Sturmian bounds for H₈⁷⁺ as a piece of the square lattice

Nuclei 1–8, each of charge 1, are fixed in the xy plane at (0,2), (1,0), (1,1), (1,2), (1,3), (2,1), (2,2) and (3,2), in units of 1.2. An electron in ℝ³, at distances r₁, …, r₈ from them, has H = −½Δ − 1/r₁ − … − 1/r₈ in atomic units. We enclose its ground energy E.

Bounds are rounded outwards (lower ones down, upper ones up), and the ratios Mv/v up for E's lower bound and down for its upper one. Gaps and percentages of −E come from the printed bounds.

The point group C₂v makes the sites within {1,5}, {2,8} and {3,7} equivalent. The table gives the distances Rᵢⱼ, the potential of the other charges Zⱼ, and ⟨H⟩ (rounded up) in each nucleus's own 1s orbital. Distances, overlaps and matrices are shown rounded, but used unrounded.
site | to 1 | to 2 | to 3 | to 4 | to 5 | to 6 | to 7 | to 8 | Σ Zⱼ/Rᵢⱼ | 1s energy
1 | 0 | 2.68 | 1.70 | 1.2 | 1.70 | 2.68 | 2.4 | 3.6 | 3.45 | −3.65
2 | 2.68 | 0 | 1.2 | 2.4 | 3.6 | 1.70 | 2.68 | 3.39 | 3.16 | −3.41
3 | 1.70 | 1.2 | 0 | 1.2 | 2.4 | 1.2 | 1.70 | 2.68 | 4.47 | −4.34
4 | 1.2 | 2.4 | 1.2 | 0 | 1.2 | 1.70 | 1.2 | 2.4 | 4.76 | −4.51
6 | 2.68 | 1.70 | 1.2 | 1.70 | 2.68 | 0 | 1.2 | 1.70 | 4.18 | −4.17
Site 4 gives E ≤ −4.51, and merging all 8 units of charge gives E ≥ −32.

In the inner product of −½Δ + k²/2, k/rᵢ = Σₙ Pᵢₙ/n, where Pᵢₙ projects on the n² Sturmians of shell n about site i (hydrogen orbitals, all with exponent k). So H ≥ −k²/2 exactly when K = Σ ZᵢPᵢₙ/n is at most k (Birman–Schwinger). Past shell N, replacing 1/n by 1/(N+1) raises K and gives a lower bound on E, while replacing it by 0 gives an upper bound. As Σₙ Pᵢₙ = 1, either leaves a finite matrix.

For N = 1, K ≤ 4 + ½Σ ZᵢPᵢ₁, and that sum's nonzero eigenvalues are those of Mᵢⱼ = S(Rᵢⱼ)Zⱼ, with the overlap S(R) = (1+kR)e^(−kR). For a positive v, the top one lies between the least and greatest (Mv)ᵢ/vᵢ (Collatz–Wielandt). At k = 4.6, S(1.2) = 0.026, S(1.70) = 0.0036 and the rest are under 0.0005. Here are M, with its columns summed over equivalent sites, and a v:
M | 1,5 | 2,8 | 3,7 | 4 | 6 | v | Mv/v
1 | 1.004 | <0.001 | 0.004 | 0.026 | <0.001 | 1 | 1.034
2 | <0.001 | 1.000 | 0.026 | <0.001 | 0.004 | 1 | 1.031
3 | 0.004 | 0.026 | 1.004 | 0.026 | 0.026 | 1 | 1.086
4 | 0.052 | <0.001 | 0.052 | 1 | 0.004 | 1 | 1.109
6 | <0.001 | 0.007 | 0.052 | 0.004 | 1 | 1 | 1.064
So K ≤ 4 + 1.109/2 ≤ 4.6, and E ≥ −10.58.
For the upper bound, K ≥ Σ ZᵢPᵢ₁. At k = 2, S(1.2) = 0.308, S(1.70) = 0.148, S(2.4) = 0.048, S(2.68) = 0.030, S(3.39) = 0.0088 and S(3.6) = 0.0061. Here are M, with its columns summed over equivalent sites, and a v:
M | 1,5 | 2,8 | 3,7 | 4 | 6 | v | Mv/v
1 | 1.148 | 0.036 | 0.195 | 0.308 | 0.030 | 5 | 2.085
2 | 0.036 | 1.009 | 0.338 | 0.048 | 0.148 | 4 | 2.095
3 | 0.195 | 0.338 | 1.148 | 0.308 | 0.308 | 8 | 2.055
4 | 0.617 | 0.095 | 0.617 | 1 | 0.148 | 9 | 2.048
6 | 0.059 | 0.295 | 0.617 | 0.148 | 1 | 7 | 2.105
So K reaches 2.048 ≥ 2, and E ≤ −2.

More shells, with k tuned, give these bounds in interval arithmetic. Only functions invariant under C₂v are needed, as the ground state is positive.
N | functions | tail 8/(N+1) | lower | upper | gap/(−E) | time
1 | 5 | 4 | −10.3 | −2.0 | 159% | 30 ms
2 | 18 | 8/3 | −6.35 | −3.24 | 60% | 20 ms
3 | 44 | 2 | −5.51 | −4.20 | 25% | 20 ms
4 | 86 | 8/5 | −5.31 | −4.80 | 9.8% | 30 ms
6 | 236 | 8/7 | −5.245 | −5.182 | 1.2% | 70 ms
8 | 500 | 8/9 | −5.235 | −5.215 | 0.38% | 0.2 s
12 | 1498 | 8/13 | −5.2303 | −5.2245 | 0.11% | 2.6 s
13 | 1869 | 4/7 | −5.2299 | −5.2253 | 0.088% | 4.2 s
From N = 8 to 13 the gap falls like N^−3.0. The upper bound passes site 4's −4.51 by N = 4. An uncertified Ritz calculation in 380 Gaussians gives −5.2282.

A cut only misprices the weight beyond it. Here, uncertified, are the N = 13 trial state's weights ⟨Pᵢₙ⟩ in percent, the Gaussians' ⟨1/rᵢ⟩ = −∂E/∂Zᵢ, and the same derivative of the N = 2 lower bound.
site | n=1 | 2 | 3 | 4 | 5 | 6 | n>6 | ⟨1/rᵢ⟩ | at N=2
1 | 3.1 | 13.0 | 29.0 | 30.9 | 15.9 | 4.8 | 3.3 | 0.616 | 1.07
2 | 1.2 | 6.5 | 19.6 | 30.4 | 24.8 | 11.2 | 6.3 | 0.514 | 1.01
3 | 20.9 | 33.9 | 30.1 | 11.8 | 1.9 | 0.5 | 0.9 | 1.01 | 1.45
4 | 32.3 | 37.1 | 22.3 | 6.2 | 1.2 | 0.3 | 0.6 | 1.18 | 1.65
6 | 14.2 | 30.0 | 32.8 | 16.4 | 4.2 | 1.2 | 1.2 | 0.891 | 1.34
So ⟨−½Δ⟩ ≈ −5.228 + 2×0.616 + 2×0.514 + 2×1.01 + 1.18 + 0.891 ≈ 1.1. Cutting only some sites from 8 shells to 2 drops the lower bound from −5.235 to −5.655 for {2,8} (8.0% of −E), −5.555 for {1,5} (6.1%), −5.307 for {3,7} (1.4%), −5.292 for {6} (1.1%) and −5.256 for {4} (0.40%).

Multiplying every length by t, at N = 8, with the nuclear repulsion U ≥ 15.54/t:
t | E | gap/(−E) | E + U at least
0.25 | [−13.7925, −13.7846] | 0.057% | 48.3
0.5 | [−8.786, −8.774] | 0.14% | 22.2
0.75 | [−6.532, −6.516] | 0.25% | 14.1
1 | [−5.235, −5.215] | 0.38% | 10.3
1.25 | [−4.388, −4.361] | 0.62% | 8.04
1.5 | [−3.790, −3.756] | 0.91% | 6.57
2 | [−3.002, −2.943] | 2.0% | 4.76
E rises with t (Lieb–Simon), so each row's lower bound holds out to the next, starting from −32 at t = 0. That keeps E + U above hydrogen's −0.5 for all t ≤ 2.